Nucleation of superconductivity in a film in a stepped magnetic field

The linearized Ginzburg–Landau operator H = −∂²/∂x² + (−i∂/∂y − A(x))² + V(x) acts in the continuum strip, with ψ = 0 at x = 0 and ∂ψ/∂x = 0 at x = 3. The field B = A′ is 0.5 for 0 < x < 1 and 2 for 1 < x < 3, and A(0) = 0. V is 0.5 for 1 < x < 3, and otherwise 0. Enclose E, the bottom of the spectrum.

Bounds are rounded outwards (lower ones down, upper ones up), and the parabolas' minima are rounded down. Gaps come from the printed numbers.

Here A = ½x and 2x − 1.5 in turn. For ψ = e^(iky)f(x), the potential for f is (A − k)² + V, with lowest level E(k).

From above, take f = −8 + 9x − x² on 1 < x < 3, and 0 elsewhere.
x | ∫f² | ∫f′² | ∫Af² | ∫A²f²
1 to 3 | 1216/15 | 158/3 | 824/3 | 103384/105
The best k is ⟨A⟩ ≈ 3.38816, with energy 0.6497 + 12.1457 − 11.4796 + 0.5000 (the last from V), so E ≤ 1.816.

A ranges from 0 to 4.5, and beyond those k the potential only rises. In between, E(k) − k² is a minimum of functions linear in k, so it's concave and lies above its chords. Fine step potentials bound E(k) at each node:
k | E(k) ≥ | parabola below E back to the last node (rounded) | its minimum
0 | 3.055 | – | –
1.2 | 2.232 | k² − 1.8858k + 3.0550 | 2.165 at 0.94
2 | 2.190 | k² − 3.2525k + 4.6950 | 2.050 at 1.63
2.8 | 1.849 | k² − 5.22625k + 8.64250 | 1.814 at 2.61
3.2 | 1.701 | k² − 6.3700k + 11.8450 | 1.700 at 3.19
3.38 | 1.678 | k² − 6.7078k + 12.9259 | 1.677 at 3.35
3.5 | 1.682 | k² − 6.84667k + 13.39533 | 1.676 at 3.42
4.5 | 2.499 | k² − 7.1830k + 14.5725 | 1.673 at 3.59
The weakest stretch, 3.5 to 4.5, gives E ≥ 1.673.

Finite elements at k = 3.408 give E ≤ 1.67810. Adding nodes where the bound is weakest, with each E(k) bounded to five places:
nodes | weakest k | lower | gap/max abs(B) | seconds
2 | 2.31 | −2.3 | 2.0 | 0.05
4 | 2.80 | 1.54 | 0.069 | 0.1
7 | 3.38 | 1.6686 | 0.0048 | 0.2
11 | 3.40 | 1.67777 | 1.7e-4 | 0.3
12 | 3.41 | 1.67788 | 1.1e-4 | 0.3
With 12 nodes, the parabolas stay above the unrounded upper bound outside [3.38, 3.5], so any minimizing k lies there.

At k = 3.408, ⟨x⟩ ≈ 2.45, ⟨(A − k)²⟩ ≈ 0.596 and E″ ≈ 1.1, and the regions hold 0.0013 and 0.9987 of the state (uncertified).